Keeping one direction of a positive remainder for a quadratic-plus-quartic potential in two dimensions

(a) A particle in two dimensions has H = −∇² + V with V = r⁴/4 − r²/4 (ħ²/2m = 1). E₀ is its lowest energy with angular momentum ℓ = 1. Compare V with a solvable potential, then improve that bound by the Cauchy–Schwarz inequality.
(b) As in (a), with V = r⁴/4 − r².
(c) As in (a), with V = r⁴/4 − 2r².

Bounds are rounded outwards (lower ones down, upper ones up). Percentages come from the rounded numbers as printed.

(a) Writing ψ = re^(iθ)f(r) makes f a radial function in 4 dimensions, with ∇²f = f″ + 3f′/r and weight r³.

With the harmonic potential V₀ = 16r²/9, H₀ has levels eₙ = (4/3)(4n + 4). It has φ = e^(−2r²/3) at energy e₀ = 16/3 and a gap Δ = 16/3 above it. The remainder P = V − V₀ + 33/8 is nonnegative,
  V − V₀ + 33/8 = r⁴/4 − 73r²/36 + 33/8 = (1/4)(r² − 73/18)² + 17/1296 ≥ 0
and dropping it gives E₀ ≥ 16/3 − 33/8 = 29/24.

Keep instead P ≥ |Pφ⟩⟨Pφ|/⟨P⟩ and H₀ ≥ e₀ + Δ(1 − |φ⟩⟨φ|). Their sum exceeds e₀ by at least the lower eigenvalue δ of a 2 × 2 matrix on the span of φ and Pφ, with trace Δ + ⟨P²⟩/⟨P⟩ and determinant Δ⟨P⟩. Averaging over the normalized φ², ⟨rⁿ⁺²⟩/⟨rⁿ⟩ = 3(n + 4)/8, so ⟨r²⟩ = 3/2, ⟨r⁴⟩ = 27/8, ⟨r⁶⟩ = 81/8 and ⟨r⁸⟩ = 1215/32. Then
  ⟨P⟩ = ⟨r⁴/4 − 73r²/36 + 33/8⟩ = 27/32 − 73/24 + 33/8 = 185/96
  ⟨P²⟩ = ⟨r⁸/16 − 73r⁶/72 + 4001r⁴/648 − 803r²/48 + 1089/64⟩ = 1215/512 − 657/64 + 4001/192 − 803/32 + 1089/64 = 7477/1536
  trace = 16/3 + (7477/1536)/(185/96) = 69791/8880 and determinant = 185/18
so E₀ ≥ 29/24 + δ = 29/24 + 69791/17760 − √((69791/17760)² − 185/18) > 2.8654. From above, φ itself gives E₀ ≤ 29/24 + 185/96 = 301/96 < 3.1355.

Take f = (1 + r²/2)φ with φ = e^(−3r²/4), so that f′/φ = −3r³/4 − r/2. Averaging over the normalized φ², ⟨rⁿ⁺²⟩/⟨rⁿ⟩ = (n + 4)/3, so ⟨r²⟩ = 4/3, ⟨r⁴⟩ = 8/3, ⟨r⁶⟩ = 64/9 and ⟨r⁸⟩ = 640/27. Then
  norm = ⟨r⁴/4 + r² + 1⟩ = 2/3 + 4/3 + 1 = 3
  kinetic = ⟨9r⁶/16 + 3r⁴/4 + r²/4⟩ = 4 + 2 + 1/3 = 19/3
  potential = ⟨r⁸/16 + 3r⁶/16 − r²/4⟩ = 40/27 + 4/3 − 1/3 = 67/27
and E₀ ≤ (19/3 + 67/27)/3 = 238/81 < 2.9383.

So 2.8654 ≤ E₀ ≤ 2.9383, a gap of 2.4% of the height above the bottom of the well (3.00). Numerically (uncertified) E₀ ≈ 2.93463. On the same scale the lower bounds 1.2083 and 2.8654 miss it by 58% and 2.3%, and the upper bounds 3.1355 and 2.9383 by 6.7% and 0.12%. The projection recovers 96% of what dropping P lost.

(b) With the harmonic potential V₀ = r², H₀ has levels eₙ = 4n + 4. It has φ = e^(−r²/2) at energy e₀ = 4 and a gap Δ = 4 above it. The remainder P = V − V₀ + 4 is nonnegative,
  V − V₀ + 4 = r⁴/4 − 2r² + 4 = (1/4)(r² − 4)² ≥ 0
and dropping it gives E₀ ≥ 4 − 4 = 0.

Averaging over the normalized φ², ⟨rⁿ⁺²⟩/⟨rⁿ⟩ = (n + 4)/2, so ⟨r²⟩ = 2, ⟨r⁴⟩ = 6, ⟨r⁶⟩ = 24 and ⟨r⁸⟩ = 120. Then
  ⟨P⟩ = ⟨r⁴/4 − 2r² + 4⟩ = 3/2 − 4 + 4 = 3/2
  ⟨P²⟩ = ⟨r⁸/16 − r⁶ + 6r⁴ − 16r² + 16⟩ = 15/2 − 24 + 36 − 32 + 16 = 7/2
  trace = 4 + (7/2)/(3/2) = 19/3 and determinant = 6
so E₀ ≥ δ = 19/6 − √((19/6)² − 6) = 19/6 − √145/6 > 1.159. From above, φ itself gives E₀ ≤ 3/2 = 1.5.

Take f = (1 + r²)φ with φ = e^(−2r²/3), so that f′/φ = 2r/3 − 4r³/3. Averaging over the normalized φ², ⟨rⁿ⁺²⟩/⟨rⁿ⟩ = 3(n + 4)/8, so ⟨r²⟩ = 3/2, ⟨r⁴⟩ = 27/8, ⟨r⁶⟩ = 81/8 and ⟨r⁸⟩ = 1215/32. Then
  norm = ⟨r⁴ + 2r² + 1⟩ = 27/8 + 3 + 1 = 59/8
  kinetic = ⟨16r⁶/9 − 16r⁴/9 + 4r²/9⟩ = 18 − 6 + 2/3 = 38/3
  potential = ⟨r⁸/4 − r⁶/2 − 7r⁴/4 − r²⟩ = 1215/128 − 81/16 − 189/32 − 3/2 = −381/128
and E₀ ≤ (38/3 − 381/128)/(59/8) = 3721/2832 < 1.314.

So 1.159 ≤ E₀ ≤ 1.314, a gap of 6.7% of the height above the bottom of the well (2.30). Numerically (uncertified) E₀ ≈ 1.2967. On the same scale the lower bounds 0.000 and 1.159 miss it by 56% and 6.0%, and the upper bounds 1.500 and 1.314 by 8.8% and 0.75%. The projection recovers 89% of what dropping P lost.

(c) With the harmonic potential V₀ = 4r²/9, H₀ has levels eₙ = (2/3)(4n + 4). It has φ = e^(−r²/3) at energy e₀ = 8/3 and a gap Δ = 8/3 above it. The remainder P = V − V₀ + 6 is nonnegative,
  V − V₀ + 6 = r⁴/4 − 22r²/9 + 6 = (1/4)(r² − 44/9)² + 2/81 ≥ 0
and dropping it gives E₀ ≥ 8/3 − 6 = −10/3.

Averaging over the normalized φ², ⟨rⁿ⁺²⟩/⟨rⁿ⟩ = 3(n + 4)/4, so ⟨r²⟩ = 3, ⟨r⁴⟩ = 27/2, ⟨r⁶⟩ = 81 and ⟨r⁸⟩ = 1215/2. Then
  ⟨P⟩ = ⟨r⁴/4 − 22r²/9 + 6⟩ = 27/8 − 22/3 + 6 = 49/24
  ⟨P²⟩ = ⟨r⁸/16 − 11r⁶/9 + 727r⁴/81 − 88r²/3 + 36⟩ = 1215/32 − 99 + 727/6 − 88 + 36 = 781/96
  trace = 8/3 + (781/96)/(49/24) = 3911/588 and determinant = 49/9
so E₀ ≥ −10/3 + δ = −10/3 + 3911/1176 − √((3911/1176)² − 49/9) > −2.38. From above, φ itself gives E₀ ≤ −10/3 + 49/24 = −31/24 < −1.29.

Take f = φ = r² e^(−r²/2), so that f′/φ = 2/r − r. Averaging over the normalized φ², ⟨rⁿ⁺²⟩/⟨rⁿ⟩ = (n + 8)/2, so ⟨1/r²⟩ = 1/3, ⟨r²⟩ = 4 and ⟨r⁴⟩ = 20. Then
  kinetic = ⟨r² − 4 + 4/r²⟩ = 4 − 4 + 4/3 = 4/3
  potential = ⟨r⁴/4 − 2r²⟩ = 5 − 8 = −3
and E₀ ≤ 4/3 − 3 = −5/3 < −1.66.

So −2.38 ≤ E₀ ≤ −1.66, a gap of 33% of the height above the bottom of the well (2.21). Numerically (uncertified) E₀ ≈ −1.786. On the same scale the lower bounds −3.34 and −2.38 miss it by 70% and 27%, and the upper bounds −1.29 and −1.66 by 22% and 5.7%. The projection recovers 62% of what dropping P lost.